Three electrons in a quartic double well, in one dimension

Three electrons (ħ = m = 1) move in the continuum on the whole line, in the potential v(x) = 0.25x⁴ − 2x². They have the softened Coulomb repulsion w(r) = 1/√(r² + 0.0625). E is the lowest doublet, and E′ the lowest quartet.

Bounds, including those on v, orbital energies and Onsager's cost, are rounded outwards (lower ones down, upper ones up). Gaps come from the printed numbers.

Cutting the line at ±5 with Neumann conditions can only lower E, and v ≥ 106.250 outside. With one, two or three electrons out there, their repulsion dropped and the rest bounded as below, the energy is at least −5.035 + 106.250 = 101.215, −2.662 + 2 × 106.250 = 209.838 or 3 × 106.250 = 318.750. So a lower bound for |x| < 5 holds on the whole line, up to 101.215.

Inside the cuts, orbitals 1 to 7 have energies of at least −2.662, −2.652, −0.511, −0.181, 1.169, 2.364, 3.835. Dropping w gives E ≥ −2 × 2.662 − 2.652 = −7.976.

Onsager: w is positive definite, so the three electrons with countercharges 0.8, 0.3 and 0.8 at −2, 0 and 2 have energy ≥ 0, self-terms included. In place of their repulsion, v gains 0.8w(|x + 2|) + 0.3w(|x|) + 0.8w(|x − 2|), at a cost of ½(3 + 0.8² + 0.3² + 0.8²)w(0) + 0.48w(2) + 0.64w(4) ≤ 9.138. The new levels inside the cuts give E ≥ −2 × 0.374 − 0.337 − 9.138 = −10.223, worse than dropping w.

A preliminary trial state gives E ≤ −5.38. Bazley's inequality w ≥ P[P(w + c)⁻¹P]⁻¹P − c holds for any projection P and shift c > 0. If P keeps the orbital products with energy under the cutoff −5.38 + 3c, all others stay at or above −5.38, and a finite matrix gives the bound. Projected singly, the pairs in the orbitals (1,1,2), even or odd under exchange, would trade means for harmonic means:
pair | number | ⟨w⟩ | 1/⟨1/(w + 0.7)⟩ − 0.7
(1,1) even | 1 | 1.234 | 0.708
(1,2) odd | 1.5 | 1.240 − 0.959 ≈ 0.281 | 0.277
(1,2) even | 0.5 | 1.240 + 0.959 ≈ 2.199 | 1.825
First order is about −7.976 + 1.234 + 1.5 × 0.281 + 0.5 × 2.199 ≈ −5.221. The cutoff −3.28 keeps 20 doublets and gives −5.557. The best trial state's main configurations in the first eight orbitals have these uncertified weights.
orbitals | energy | in that matrix's lowest state | in the best trial state
(1,1,2) | −2 × 2.662 − 2.652 = −7.976 | 0.9820 | 0.9517
(1,2,3) | −2.662 − 2.652 − 0.511 = −5.825 | 0.0081 | 0.0155
(1,2,5) | −2.662 − 2.652 + 1.169 = −4.145 | 0.0031 | 0.0089
(1,3,4) | −2.662 − 0.511 − 0.181 = −3.354 | 0.0040 | 0.0067
(2,3,3) | −2.652 − 2 × 0.511 = −3.674 | 0.0021 | 0.0038
(2,4,4) | −2.652 − 2 × 0.181 = −3.014 | left out | 0.0033
(1,2,7) | −2.662 − 2.652 + 3.835 = −1.479 | left out | 0.0028
all others | – | 0.0007 | 0.0073

Rayleigh–Ritz with walls at ±5 gives upper bounds, and gaps are relative to w's effect, 2.58.
c | cutoff | Neumann states | lower | upper | gap | time
0.7 | −3.28 | 20 | −5.56 | −5.32 | 9.3% | 90 ms
2 | 0.62 | 57 | −5.449 | −5.381 | 2.6% | 0.10 s
5 | 9.62 | 237 | −5.412 | −5.396 | 0.62% | 0.13 s
10 | 24.62 | 813 | −5.4025 | −5.3992 | 0.13% | 0.65 s
So −5.4025 ≤ E ≤ −5.3992. The trial state has ⟨Σw⟩ ≈ 2.38 and largest natural occupations 1.958, 0.994, 0.024, 0.016.

The same method encloses the other state.
state | bound without w (inside the cuts) | main orbitals and weight | lower | upper | minus E
lowest quartet | −5.825 | (1,2,3), 99% | −4.243026 | −4.242948 | [1.156174, 1.159552]

Other repulsions give:
w | E | E′ − E
0.1/√(r² + 0.0625) | [−7.70103, −7.70081] | [2.03931, 2.03956]
0.25/√(r² + 0.0625) | [−7.2974, −7.2962] | [1.87594, 1.87722]
0.5/√(r² + 0.0625) | [−6.6426, −6.6393] | [1.61662, 1.62015]
1.5/√(r² + 0.0625) | [−4.2740, −4.2653] | [0.78175, 0.79124]